Spectral gap of a quantum graph with ten vertices and 15 wires

The wires are AH, BD, BG, DE, DF, DG, EH, FJ, GH of length 1; AB, AC, BC, CI, EG, FH of length 2. The Hamiltonian is −d²/dx², with ψ continuous and outgoing slopes that add up to zero at each vertex, so λ₁ = 0. Bound the gap λ₂. How far does it fall when a wire is cut at its midpoint?

Bounds are rounded outwards (lower ones down, upper ones up). Percentages and ratios come from the printed bounds.

Cutting CI or FJ disconnects the graph, so rearrangement compares it only with an interval of the same length 21 (Nicaise): λ₂ ≥ π²/441 ≥ 0.0223.

From above, take ψ linear on each wire, with A = 1, B = 0, C = 7, D = −3, E = −3, F = −4, G = −2, H = −2, I = 12, J = −5.

wire | ℓ | ∫ψ′² | ∫ψ | ∫ψ²
AB | 2 | 1/2 | 1 | 2/3
AC | 2 | 18 | 8 | 38
AH | 1 | 9 | −1/2 | 1
BC | 2 | 49/2 | 7 | 98/3
BD | 1 | 9 | −3/2 | 3
BG | 1 | 4 | −1 | 4/3
CI | 2 | 25/2 | 19 | 554/3
DE | 1 | 0 | −3 | 9
DF | 1 | 1 | −7/2 | 37/3
DG | 1 | 1 | −5/2 | 19/3
EG | 2 | 1/2 | −5 | 38/3
EH | 1 | 1 | −5/2 | 19/3
FH | 2 | 2 | −6 | 56/3
FJ | 1 | 1 | −9/2 | 61/3
GH | 1 | 0 | −2 | 4
all | 21 | 84 | 3 | 351

With its mean removed, λ₂ ≤ 84/(351 − 3²/21) = 98/409 ≤ 0.2397.

On all such functions, ∫ψ′² − 0.21∫ψ² has the diagonal (1.65, 2.58, 1.08, 3.72, 2.22, 2.22, 3.15, 3.15, 0.36, 0.93) and the off-diagonals −1.035 for ℓ = 1 and −0.57 for ℓ = 2. Of its pivots 1.65, 2.38, 0.636, 3.10, 1.87, 1.81, 0.642, −10.9, 0.139, 0.255, one is negative, so these functions' gap exceeds 0.21. The rest of a general ψ vanishes at the vertices, adds its energy without a cross term, and costs at least π²/4. By Cauchy–Schwarz, 1/λ₂ ≤ 1/0.21 + 4/π², so λ₂ ≥ 0.1935. Dividing the wires into equal elements, the same two arguments give:

length | nodes | lower | upper | width/upper | time
1 | 16 | 0.2207 | 0.2259 | 2.3% | 2 ms
1/2 | 37 | 0.2214 | 0.2228 | 0.63% | 2 ms
1/4 | 79 | 0.22165 | 0.22198 | 0.15% | 5 ms
1/8 | 163 | 0.221700 | 0.221779 | 0.036% | 20 ms

On a wire of length ℓ, a solution of energy k² is fixed by its end values, which allows an exact count. The number of levels below k² is Σ⌊kℓ/π⌋ plus the number of negative Gaussian pivots of the vertex matrix with diagonal Σ cot kℓ and off-diagonals −1/sin kℓ.

Here every kℓ is below π, so only the pivots count.

k | pivots, A to J | count
0.47086 | 3.42, 4.94, 1.16, 6.39, 3.90, 3.75, 0.600, −69.2, 0.181, 0.00020 | 1
0.47087 | 3.42, 4.94, 1.16, 6.39, 3.90, 3.75, 0.599, −69.2, 0.181, −0.00016 | 2

The count alone gives 0.2217091 ≤ λ₂ ≤ 0.2217186, and its lower bound is 9.9 times the first one.

A cut only removes a constraint, so it cannot raise λ₂. The same count is repeated for each wire that lies on a loop.

cut | trial ψ at its vertices | new λ₂ ≥ | new λ₂ ≤ | change of midpoint
BC | 0, 7 | 0.11170 | 0.11171 | −50%
AC | 1, 7 | 0.12682 | 0.12683 | −43%
AH | 1, −2 | 0.14384 | 0.14385 | −35%
BD | 0, −3 | 0.18625 | 0.18626 | −16%
BG | 0, −2 | 0.19680 | 0.19682 | −11%
FH | −4, −2 | 0.20690 | 0.20691 | −6.7%
AB | 1, 0 | 0.21690 | 0.21691 | −2.2%
DF | −3, −4 | 0.17819 | 0.17820 | −20%
DG | −3, −2 | 0.22079 | 0.22080 | −0.41%
EG | −3, −2 | 0.22064 | 0.22065 | −0.48%
EH | −3, −2 | 0.21738 | 0.21739 | −2.0%
DE | −3, −3 | 0.22118 | 0.22119 | −0.24%
GH | −2, −2 | 0.22166 | 0.22167 | −0.02%

Among these, the largest fall is 50%, for BC.